Classical Heisenberg spins on the bcc lattice, with J₁, J₃ and J₅

The infinite bcc lattice consists of the integer points (x, y, z) with all three coordinates even or all odd, with metric R² = x² + y² + z². Each site has a classical unit vector S in three dimensions, and H = Σ J Sᵢ·Sⱼ, counting each pair once, with couplings labelled by symmetry class.

class | R² | example | pairs per site
1 | 3 | (0,0,0) to (1,1,1) | 4
3 | 8 | (0,0,0) to (2,2,0) | 6
5 | 12 | (0,0,0) to (2,2,2) | 4

Bound the ground-state energy per site, E₀, for (J₁, J₃, J₅) = (12, −10, 11), (8, 5, 2), (−3, 1, −1) and (5, 4, −1).

Decimal bounds are rounded outwards (lower ones down, upper ones up). Gaps come from the printed bounds.

The Luttinger–Tisza method relaxes |S| = 1 on every site to ⟨|S|²⟩ = 1 on average. The energy is then a quadratic form in Fourier modes, so E₀ ≥ min λ(k), where λ is Λ = ½ Σ J e^(ik·r), summed over the separations r. Here k·r = ux + vy + wz.
Λ = 4J₁ cos u cos v cos w + 2J₃(cos 2u cos 2v + cos 2u cos 2w + cos 2v cos 2w) + 4J₅ cos 2u cos 2v cos 2w

Symmetric points of the zone give:
k₁ = (0°, 0°, 0°): 4J₁ + 6J₃ + 4J₅
k₂ = (180°, 0°, 0°): 6J₃ + 4J₅ − 4J₁
k₃ = (90°, 90°, 0°): 4J₅ − 2J₃
k₄ = (90°, 90°, 90°): 6J₃ − 4J₅

For (12, −10, 11), in terms of each class's mean C = ⟨Sᵢ·Sⱼ⟩, the energy per site is E = 48C₁ − 60C₃ + 44C₅ ≥ −152. A squared sum of the spins a, b, c, … of a cluster is never negative, and averaging it over the cluster's symmetry images constrains these means. Brackets give the classes of its pairs. Elaborate squares can do better than simple ones, but are listed only where they match the best bound from λ.
On the 5-site cluster a (0,0,0), b (2,2,0), c (1,1,1), d (3,1,1), e (0,0,2) [ac, bc, bd, ce in class 1; ae, cd in a further class 2, with R² = 4; ab in 3; ad, de in a further class 4, with R² = 11; be in 5], ⟨|2b + c + d + e − a|²⟩ = 8 + 8C₁ − 4C₃ + 4C₅, so L₁ = 2 + 2C₁ − C₃ + C₅ ≥ 0. So E + 104 = 24L₁ + 36(1 − C₃) + 20(1 + C₅) ≥ 0.
In floating point, λ = 32, −64, 64, −104 at the symmetric points. The least found is −104, at k₄.
Coplanar spins at azimuth k·r on the site at r, with k = (90°, 90°, 90°), all at polar angle 90° (as whenever none is given), have C = (0, 1, −1) and E = −104. So E₀ = −104. Relative to the size of the upper bound, the gaps were 46% (bonds) and 0 (squares). The lower bound used only ⟨|S|²⟩ = 1, so it holds for every mode. The uniform mode has eigenvalue 32, so at magnetization M, E ≥ −104 + 136M², and a field h ≥ 272, which adds −hM, saturates the spins.

For (8, 5, 2), E = 32C₁ + 30C₃ + 8C₅ ≥ −70.
On the straight row a (0,0,0), b (1,1,1), c (2,2,2) [ab, bc in 1; ac in 5], L₂ = ⟨|a + b + c|²⟩ = 3 + 4C₁ + 2C₅ ≥ 0.
On the centred tetrahedron a (0,0,0), b (2,2,0), c (1,1,1), d (2,0,2), e (0,2,2) [ac, bc, cd, ce in 1; ab, ad, ae, bd, be, de in 3], L₃ = ⟨|a + b + c + d + e|²⟩ = 5 + 8C₁ + 12C₃ ≥ 0. So E + 47/2 = 3L₂ + (5/2)L₃ + 2(1 + C₅) ≥ 0.
Here λ = 70, 6, −2, 22 at the symmetric points. A numerical search suggests the line k = (q, 0, 0). Along it, with t = cos q, λ = 56t² + 32t − 18, which is least at t = −2/7, where it is −158/7. The least found is −158/7, at k = (106.6°, 0°, 0°). A grid of N steps along each reciprocal period misses at most B(2π/N)²/8, where B sums bounds on Λ's second derivatives in those phases. With B = 216, the grids N = 8, 64, 8192 (refined only where needed, in interval arithmetic) have the least λ = −20.3137, −22.5703, −22.5714, and so prove E₀ ≥ −37.0, −22.84, −22.5715, in 0.2 s.
Coplanar spins with k = (106.6°, 0°, 0°) have C = (−0.28569, −0.22451, −0.83676) and E ≤ −22.5714. So −22.5715 ≤ E₀ ≤ −22.5714. The gaps were 210% (bonds), 4.1% (squares) and 0.00044% (Luttinger–Tisza, all from the grid and rounding).

For (−3, 1, −1), E = −12C₁ + 6C₃ − 4C₅ ≥ −22.
On a (0,0,0), b (2,0,0), c (2,2,0), d (−1,1,1), e (1,1,1), f (0,2,2) [ad, ae, be, ce, df, ef in 1; ab, bc, de in 2; ac, af, cf in 3; bd, cd in 4; bf in 5], ⟨|a − b + c − 2d − e + 2f|²⟩ = 12 − 18C₁ + 10C₃ − 4C₅, so L₄ = 6 − 9C₁ + 5C₃ − 2C₅ ≥ 0. So E + 10 = (6/5)L₄ + (6/5)(1 − C₁) + (8/5)(1 − C₅) ≥ 0.
Here λ = −10, 14, −6, 10 at the symmetric points. The least found is −10, at k₁.
Collinear spins with k = (0°, 0°, 0°) have C = (1, 1, 1) and E = −10. So E₀ = −10. The gaps were 120% (bonds) and 0 (squares).

For (5, 4, −1), E = 20C₁ + 24C₃ − 4C₅ ≥ −48.
On the sites of L₃, ⟨|a + b + 2c + d + e|²⟩ = 8 + 16C₁ + 12C₃, so L₅ = 2 + 4C₁ + 3C₃ ≥ 0. So E + 31/2 = (3/2)L₃ + 2L₅ + 4(1 − C₅) ≥ 0.
Here λ = 40, 0, −12, 28 at the symmetric points. A numerical search suggests the line k = (q, 180° − q, 0). Along it, with t = cos 2q, λ = 4t² + 6t − 10, which is least at t = −3/4, where it is −49/4. The least found is −49/4, at k = (110.7°, 69.3°, 0°). With B = 150, the grids N = 8, 64, 8192 have the least λ = −12.2426, −12.2479, −49/4, and so prove E₀ ≥ −23.9, −12.43, −12.2501, in 0.4 s.
Coplanar spins with k = (180°, 69.3°, −69.3°) have C = (−0.12494, −0.31252, 0.56267) and E ≤ −12.2499. So −12.2501 ≤ E₀ ≤ −12.2499. The gaps were 292% (bonds), 27% (squares) and 0.0016% (Luttinger–Tisza, all from the grid and rounding).